Bottom of the lowest band, from local energies, in a hexagonal lattice with plane group p3

A particle in the infinite continuum has H = −∇² + V, where

V = 0.6 C₁ − 0.2 C₂ + 0.4 C₃
C₁ = sin x − sin y − sin(x − y)
C₂ = sin(2x − y) − sin(x − 2y) − sin(x + y)
C₃ = cos 2x + cos 2y + cos(2x − 2y)

The coordinates are the phases bᵢ·r of the cell's reciprocal basis, so ∇² = ∂x² + ∂x∂y + ∂y², with energies in units of ħ²b₁²/2m. Reciprocal vectors G = (h, j) have integer entries, and |G|² = h² + hj + j². Bound the least energy E₀, which is measured from V's mean.

Bounds are rounded outwards (lower ones down, upper ones up). Percentages come from the printed numbers.

Term by term V ≥ −(0.6×3 + 0.2×3 + 0.4×3) = −3.6, and subdividing the cell proves V ≥ v = −2.16. To improve on E₀ ≥ −2.16, write H = (∇ + ∇S)†·(∇ + ∇S) + ε, with S real and periodic. Here ε = V + ∇²S − |∇S|² is the local energy of exp(−S). The first term is nonnegative and annihilates exp(−S), so min ε ≤ E₀ ≤ max ε (Barta).

Build S from C₁, C₂ and C₃. Each symmetrized wave C below has −∇²C = tC, so its coefficient in ∇Cᵢ·∇Cⱼ is that in CᵢCⱼ times (tᵢ + tⱼ − t)/2.

wave | t | size at most
C₁ | 1 | 3
C₂ | 3 | 3
C₃ | 4 | 3
C₄ = cos x + cos y + cos(x − y) | 1 | 3
C₅ = cos(2x − y) + cos(x − 2y) + cos(x + y) | 3 | 3
C₆ = cos(3x − y) + cos(2x − 3y) + cos(x + 2y) | 7 | 3
C₇ = sin(3x − y) − sin(2x − 3y) − sin(x + 2y) | 7 | 3
C₈ = cos(3x − 2y) + cos(2x + y) + cos(x − 3y) | 7 | 3
C₉ = sin(3x − 2y) − sin(2x + y) − sin(x − 3y) | 7 | 3
C₁₀ = cos 3x + cos 3y + cos(3x − 3y) | 9 | 3
C₁₁ = sin 3x − sin 3y − sin(3x − 3y) | 9 | 3
C₁₂ = cos(4x − 2y) + cos(2x − 4y) + cos(2x + 2y) | 12 | 3
C₁₃ = sin(4x − y) − sin(3x − 4y) − sin(x + 3y) | 13 | 3
C₁₄ = sin(4x − 3y) − sin(3x + y) − sin(x − 4y) | 13 | 3
C₁₅ = cos 4x + cos 4y + cos(4x − 4y) | 16 | 3

C₁² = 3/2 − C₄ + C₅ − (1/2) C₃, so |∇C₁|² = 3/2 − (1/2) C₄ − (1/2) C₅ + (1/2) C₃
C₁C₂ = −(1/2) C₆ + (1/2) C₈, so ∇C₁·∇C₂ = (3/4) C₆ − (3/4) C₈
C₁C₃ = −(1/2) C₁ − (1/2) C₇ + (1/2) C₉ + (1/2) C₁₁, so ∇C₁·∇C₃ = −C₁ + (1/2) C₇ − (1/2) C₉ − C₁₁
C₂² = 3/2 − C₅ + C₁₀ − (1/2) C₁₂, so |∇C₂|² = 9/2 − (3/2) C₅ − (3/2) C₁₀ + (3/2) C₁₂
C₂C₃ = −(1/2) C₇ − (1/2) C₉ + (1/2) C₁₃ + (1/2) C₁₄, so ∇C₂·∇C₃ = −(3/2) C₁₃ − (3/2) C₁₄
C₃² = 3/2 + C₃ + C₁₂ + (1/2) C₁₅, so |∇C₃|² = 6 + 2 C₃ − 2 C₁₂ − 2 C₁₅

For S = s₁C₁ + s₂C₂ + s₃C₃, ε has mean −1.5 s₁² − 4.5 s₂² − 6 s₃², and its terms include C₁ times 0.6 − s₁ + 2 s₁s₃, C₂ times −0.2 − 3 s₂ and C₃ times 0.4 − 4 s₃ − 0.5 s₁² − 2 s₃².

The coefficients 0.6, −1/15 and 0.1 would make ∇²S cancel V. Tuned for a term-by-term estimate, S = 0.093 C₁ − 0.066 C₂ + 0.094 C₃ gives
ε = −0.0855915 + 0.524484 C₁ − 0.002 C₂ + 0.0020035 C₃ + 0.0043245 C₄ + 0.0108585 C₅ + 0.009207 C₆ − 0.008742 C₇ − 0.009207 C₈ + 0.008742 C₉ + 0.006534 C₁₀ + 0.017484 C₁₁ + 0.011138 C₁₂ − 0.018612 C₁₃ − 0.018612 C₁₄ + 0.017672 C₁₅.
The waves add up to at most 2.0089 in size, so E₀ ≥ −2.095.

Tuned for the true minimum, S = 0.47 C₁ − 0.039 C₂ + 0.039 C₃ gives
ε = −0.3473205 + 0.16666 C₁ − 0.083 C₂ + 0.130508 C₃ + 0.11045 C₄ + 0.1127315 C₅ + 0.027495 C₆ − 0.01833 C₇ − 0.027495 C₈ + 0.01833 C₉ + 0.0022815 C₁₀ + 0.03666 C₁₁ + 0.0007605 C₁₂ − 0.004563 C₁₃ − 0.004563 C₁₄ + 0.003042 C₁₅.
At (π, π/2), ε ≈ −0.729, and subdivision proves −0.757 ≤ ε ≤ 0.74 everywhere.

Since min ε is concave in S, it can be maximized numerically, and then proved by subdivision. The listed waves join S in order of their terms' sizes in the last ε above. The shortfall is measured from the upper end of −0.6348 ≤ E₀ ≤ −0.6347, which Ritz's method and a Schur complement give in 445 fully symmetric functions (the ground state is positive, so it has that symmetry).

waves in S | rounded coefficients of C₁, C₂, C₃ | E₀ ≥ | relative shortfall | time
C₁, C₂ and C₃ | 0.47, −0.039, 0.039 | −0.755 | 19% | 56 ms
+ C₄, C₅ | 0.53, −0.042, 0.042 | −0.725 | 14% | 50 ms
+ C₆, C₈, C₁₁ | 0.57, −0.053, 0.050 | −0.664 | 4.6% | 77 ms
+ C₇, C₉, C₁₀, C₁₂, C₁₃, C₁₄, C₁₅ | 0.57, −0.050, 0.050 | −0.659 | 3.8% | 0.2 s
+ 15 more from the previous row's ε | 0.58, −0.052, 0.054 | −0.650 | 2.4% | 0.7 s

The dual of the first row minimizes the energy over densities subject only to the uncertainty relation ⟨−∇²⟩ ≥ (1/4) ⟨C₁⟩²/⟨3/2 − (1/2) C₄ − (1/2) C₅ + (1/2) C₃⟩ and those for other mixtures of C₁, C₂ and C₃. These means are uncertified:

mean of | relaxed density | ground state
C₁ | −1.5 | −1.6
C₂ | 0.26 | 0.09
C₃ | −0.50 | −0.44
−∇² | 0.42 | 0.50

Second-order perturbation theory gives −0.6²×(3/2)/1 − 0.2²×(3/2)/3 − 0.4²×(3/2)/4 ≈ −0.6200, which is provably too high, by about 2.3% of |E₀|.